What does it cost to align the spins of Sn²¹⁺?

Sn²¹⁺ (copper-like tin) has 29 electrons and a fixed nucleus, with H = Σᵢ(−½∇ᵢ² − 50/rᵢ) + W (continuum, nonrelativistic, atomic units), where W sums 1/rᵢⱼ over 406 pairs. Bound the lowest energy E(S) at total spin S = 1/2, 5/2, 9/2, 13/2, 17/2, 19/2, 21/2, 27/2 and 29/2, and compare it with the ground state's, E₀.

Bounds, including those on the percentage cost of full polarization, are rounded outwards (lower ones down, upper ones up). Gaps and percentages come from the printed numbers.

The Hartree–Fock determinant [Ar] 3d¹⁰ 4s ²S gives E₀ ≤ −5834. A multiplet of spin S or more has a component with 29/2 + S electrons up and 29/2 − S down, which fill levels separately. Without W, shell n holds n² of each at −1250/n²:

S | up, by shell | down, by shell | Σ 1/(2n²) | E(S) ≥
1/2 | 1 + 4 + 9 + 1 | 1 + 4 + 9 | 97/32 | −7579
5/2 | 1 + 4 + 9 + 3 | 1 + 4 + 7 | 859/288 | −7457
9/2 | 1 + 4 + 9 + 5 | 1 + 4 + 5 | 845/288 | −7336
13/2 | 1 + 4 + 9 + 7 | 1 + 4 + 3 | 277/96 | −7214
17/2 | 1 + 4 + 9 + 9 | 1 + 4 + 1 | 817/288 | −7093
19/2 | 1 + 4 + 9 + 10 | 1 + 4 | 45/16 | −7032
21/2 | 1 + 4 + 9 + 11 | 1 + 3 | 87/32 | −6797
27/2 | 1 + 4 + 9 + 14 | 1 | 39/16 | −6094
29/2 | 1 + 4 + 9 + 15 | 0 | 63/32 | −4922

This already excludes S = 29/2 for the ground state. Smearing the 29 electrons to Gaussians of width s lowers their repulsion, and their difference from a screening charge (charges q shaped like exp(−r²/a²)) has a positive Coulomb energy. Dropping that square gives Onsager's inequality W ≥ Σᵢu(rᵢ) − D, with u(r) = maxₛ[Σq erf(r/√(a² + s²))/r − 1/(√(2π)s)] and D = ΣΣqq′/√(π(a² + a′²)). That leaves independent electrons, whose lowest levels we add up. In −½∇² − 50/r + u with no condition on the spin, (q, a) = (1.7, 0.03), (5.9, 0.087), (15.6, 0.24), (5.8, 0.45) gives D ≤ 1595.05 and, per electron, the lower bounds 1s² −1067.70, 2s² −180.04, 2p⁶ −171.13, 3s² −53.10, 3p⁶ −49.26, 3d¹⁰ −41.98, 4s −23.85, so E₀ ≥ −4367.67 − 1595.05 ≥ −5963.

Refitting the screening for each S, and taking a determinant of that spin, brackets each excitation energy:

S | determinant | E(S) ≤ | E(S) ≥ | E(S) − E₀
1/2 | [Ar] 3d¹⁰ 4s | −5834 | −5963 | 0 to 129
5/2 | [Ar] 3d⁸ 4s 4p² | −5797 | −5922 | 0 to 166
9/2 | [Ar] 3d⁶ 4s 4p³ 4d | −5754 | −5876 | 0 to 209
13/2 | [Ne] 3s² 3p⁵ 3d⁵ 4s 4p³ 4d³ | −5700 | −5817 | 17 to 263
17/2 | [Ne] 3s² 3p³ 3d⁵ 4s 4p³ 4d⁵ | −5638 | −5749 | 85 to 325
19/2 | [Ne] 3s 3p³ 3d⁵ 4s 4p³ 4d⁵ 4f | −5600 | −5707 | 127 to 363
21/2 | 1s² 2s² 2p⁵ 3s 3p³ 3d⁵ 4s 4p³ 4d⁵ 4f² | −5440 | −5540 | 294 to 523
27/2 | 1s² 2s 2p³ 3s 3p³ 3d⁵ 4s 4p³ 4d⁵ 4f⁵ | −4927 | −5006 | 828 to 1036
29/2 | 1s 2s 2p³ 3s 3p³ 3d⁵ 4s 4p³ 4d⁵ 4f⁶ | −3845 | −3906 | 1928 to 2118

Here are the certificates for four of these rows. For S = 9/2, (q, a) = (1.7, 0.03), (6.1, 0.086), (13.2, 0.24), (7.9, 0.55) and D ≤ 1456.77 (the unrounded sum of self-energies near 38.4, 173, 290, 45.3 and cross terms near 128, 105, 27.5, 356, 97.7, 196). For S = 13/2, (q, a) = (1.7, 0.03), (6.1, 0.087), (11.4, 0.23), (9.7, 0.57) and D ≤ 1392.26 (the unrounded sum of self-energies near 38.4, 171, 225, 65.9 and cross terms near 127, 94.3, 32.6, 319, 116, 203). For S = 21/2, (q, a) = (1.7, 0.03), (5.2, 0.087), (8.9, 0.21), (13.2, 0.56) and D ≤ 1259.11 (the unrounded sum of self-energies near 38.4, 124, 150, 124 and cross terms near 108, 80.5, 45.2, 230, 137, 222). For S = 29/2, (q, a) = (1.1, 0.041), (3.5, 0.097), (7.9, 0.23), (16.4, 0.52) and D ≤ 1003.55 (the unrounded sum of self-energies near 11.8, 50.4, 108, 206 and cross terms near 41.3, 42.0, 39.0, 125, 122, 257). Lower bounds on the filled levels:

subshell | S = 9/2 | S = 13/2 | S = 21/2 | S = 29/2
1s | 1↑ 1↓ −1074.06 | 1↑ 1↓ −1077.90 | 1↑ 1↓ −1089.37 | 1↑ −1130.26
2s | 1↑ 1↓ −186.54 | 1↑ 1↓ −189.66 | 1↑ 1↓ −197.20 | 1↑ −215.29
2p | 3↑ 3↓ −177.71 | 3↑ 3↓ −180.96 | 3↑ 2↓ −189.25 | 3↑ −210.54
3s | 1↑ 1↓ −57.00 | 1↑ 1↓ −58.92 | 1↑ −62.28 | 1↑ −67.84
3p | 3↑ 3↓ −53.32 | 3↑ 2↓ −55.32 | 3↑ −58.92 | 3↑ −65.26
3d | 5↑ 1↓ −46.58 | 5↑ −48.79 | 5↑ −52.90 | 5↑ −60.13
4s | 1↑ −25.22 | 1↑ −25.90 | 1↑ −26.89 | 1↑ −28.43
4p | 3↑ −23.71 | 3↑ −24.40 | 3↑ −25.44 | 3↑ −27.14
4d | 1↑ −21.09 | 3↑ −21.80 | 5↑ −22.91 | 5↑ −24.64
4f | empty | empty | 2↑ −19.94 | 6↑ −21.18

So E(9/2) ≥ −4418.30 − 1456.77 ≥ −5876, E(13/2) ≥ −4423.77 − 1392.26 ≥ −5817, E(21/2) ≥ −4280.57 − 1259.11 ≥ −5540 and E(29/2) ≥ −2901.57 − 1003.55 ≥ −3906. As −5817 > −5834, every ground state of Sn²¹⁺ has S ≤ 11/2. S = 9/2 is not excluded: its determinant is 80 above the best one, but its gap is 122. Between neighbouring rows the bounds prove E(19/2) < E(21/2), E(21/2) < E(27/2) and E(27/2) < E(29/2).

Each gap, split by evaluating the steps in the determinant, against its exchange energy X (uncertified):

S | gap | smearing loss | dropped square | the rest | X | gap/X
1/2 | 129 | 57 | 70 | 2 | 140 | 0.92
5/2 | 125 | 55 | 69 | 1 | 136 | 0.92
9/2 | 122 | 53 | 66 | 3 | 133 | 0.92
13/2 | 117 | 51 | 63 | 3 | 132 | 0.89
17/2 | 111 | 48 | 60 | 3 | 131 | 0.85
19/2 | 107 | 46 | 59 | 2 | 131 | 0.82
21/2 | 100 | 43 | 56 | 1 | 127 | 0.79
27/2 | 79 | 33 | 44 | 2 | 121 | 0.65
29/2 | 61 | 22 | 37 | 2 | 110 | 0.55

From S = 1/2 to 29/2 the antiparallel pairs, which no Fermi hole keeps apart, go from 210 to 0, and the smearing loss from 41% to 20% of X. Full polarization costs between 33.0% and 35.6% of the total binding energy.